Which solvable potential comes closest to the Morse potential?

In the continuum in three dimensions, H = −∇² + V(r) (ħ = 1, mass ½), with V(r) = 80(12e^(−2r) − 2e^(−r)). With n radial nodes, bound the levels (n = 0, ℓ = 0), (n = 0, ℓ = 1) and (n = 1, ℓ = 0) by pointwise comparison with solvable potentials. Errors, in brackets, are relative to the binding energy.

Bounds are rounded outwards (lower ones down, upper ones up). Errors and the gap come from the printed numbers.

Let U be V plus the centrifugal term. If U − W ≥ c everywhere, min–max puts each level above c plus W's level, and U − W ≤ c puts it below. Each c is proved in interval arithmetic, for rounded parameters. Only some of the forms tried are listed. On each side the last is the best, leaving aside any that barely improves on a simpler one. Errors are measured from the middle of the node count's interval.

For n = 0, ℓ = 0, U = 80(12e^(−2r) − 2e^(−r)), and a validated node count gives −4.3347 < E < −4.3346.
- The Coulomb form, W = s(s − 1)/r² − b/r, has the level −b²/(2n + 2s)². With s = 1 and b = 0.802: W = −0.802/r and U − W ≥ −6.345, tightest at r ≈ 2.5. Adding −(0.802/2)² ≈ −0.161 gives E ≥ −6.51 (50%).
- The Morse form, W = α²b²(e^(−2α(r − s)) − 2e^(−α(r − s))), has the level −α²(b − n − ½)² if b > n + ½, on the whole line, which only lowers it. With α = 1, s = 2.48 and b = 2.58: W = 6.6564[e^(−2(r − 2.48)) − 2e^(−(r − 2.48))] and U − W ≥ −0.0244, tightest at r ≈ 3.1. Adding −(1·2.08)² ≈ −4.3264 gives E ≥ −4.351 (0.38%).
- From below, the search found no gain from moving s away from 1 in the Coulomb form.
- Kratzer, with s = 16.6 and b = 205: W = 258.96/r² − 205/r and U − W ≤ 34.006, tightest at r ≈ 2.8. Adding −(205/33.2)² ≈ −38.127 gives E ≤ −4.12 (5.0%).
- The Pöschl–Teller form, W = α²s(s − 1)/sinh²(αr) − α²b(b + 1) sech²(αr), has the level −α²(b − s − 2n)² if b > s + 2n. With α = 0.5, s = 13.6 and b = 17.8: W = 42.84/sinh²(0.5r) − 83.66 sech²(0.5r) and U − W ≤ 0.1017, tightest at r ≈ 2.4. Adding −(0.5·4.2)² ≈ −4.4100 gives E ≤ −4.308 (0.61%).
The gap is 0.99%. This is how far the two best curves lie from U:
r | 1.9 | 2.3 | 2.8 | 3.4 | 4
probability inside r | 2% | 15% | 51% | 87% | 98%
Morse, below | 0.1131 | 0.0302 | 0.0019 | 0.0022 | 0.0092
Pöschl–Teller, above | 0.1203 | 0.0011 | 0.0115 | 0.0344 | 0.0563

For n = 0, ℓ = 1, U = 80(12e^(−2r) − 2e^(−r)) + 2/r², and a validated node count gives −4.0600 < E < −4.0599.
- Coulomb, with s = 2 and b = 3.18: W = 2/r² − 3.18/r and U − W ≥ −5.397, tightest at r ≈ 2.5. Adding −(3.18/4)² ≈ −0.632 gives E ≥ −6.03 (49%).
- Pöschl–Teller, with α = 0.15, s = 2 and b = 17.9: W = 0.045/sinh²(0.15r) − 7.611975 sech²(0.15r) and U − W ≥ −0.028, tightest at r ≈ 2.5 and ∞. Adding −(0.15·15.9)² ≈ −5.688 gives E ≥ −5.72 (41%).
- Morse, with α = 1, s = 2.5 and b = 2.52: W = 6.3504[e^(−2(r − 2.5)) − 2e^(−(r − 2.5))] and U − W ≥ −0.0011, tightest at r ≈ 2.7 and ∞. Adding −(1·2.02)² ≈ −4.0804 gives E ≥ −4.082 (0.54%).
- Kratzer, with s = 16.6 and b = 203: W = 258.96/r² − 203/r and U − W ≤ 33.55, tightest at r ≈ 2.9. Adding −(203/33.2)² ≈ −37.387 gives E ≤ −3.83 (5.7%).
- Pöschl–Teller, with α = 0.49, s = 13.2 and b = 17.4: W = 38.665704/sinh²(0.49r) − 76.870416 sech²(0.49r) and U − W ≤ 0.2075, tightest at r ≈ 1.8. Adding −(0.49·4.2)² ≈ −4.2354 gives E ≤ −4.027 (0.81%).

For n = 1, ℓ = 0, U = 80(12e^(−2r) − 2e^(−r)), and a validated node count gives −1.1707 < E < −1.1706.
- Morse, with α = 1, s = 2.48 and b = 2.59: W = 6.7081[e^(−2(r − 2.48)) − 2e^(−(r − 2.48))] and U − W ≥ 0, tightest at r = ∞. Adding −(1·1.09)² ≈ −1.1881 gives E ≥ −1.189 (1.6%).
- Pöschl–Teller, with α = 0.49, s = 13 and b = 17.2: W = 37.4556/sinh²(0.49r) − 75.160904 sech²(0.49r) and U − W ≤ 0.0421, tightest at r ≈ 4.6. Adding −(0.49·2.2)² ≈ −1.16208 gives E ≤ −1.119 (4.4%).

By these comparisons, the step from (n = 0, ℓ = 1) up to (n = 1, ℓ = 0) is between 2.83 and 2.97, which proves their order.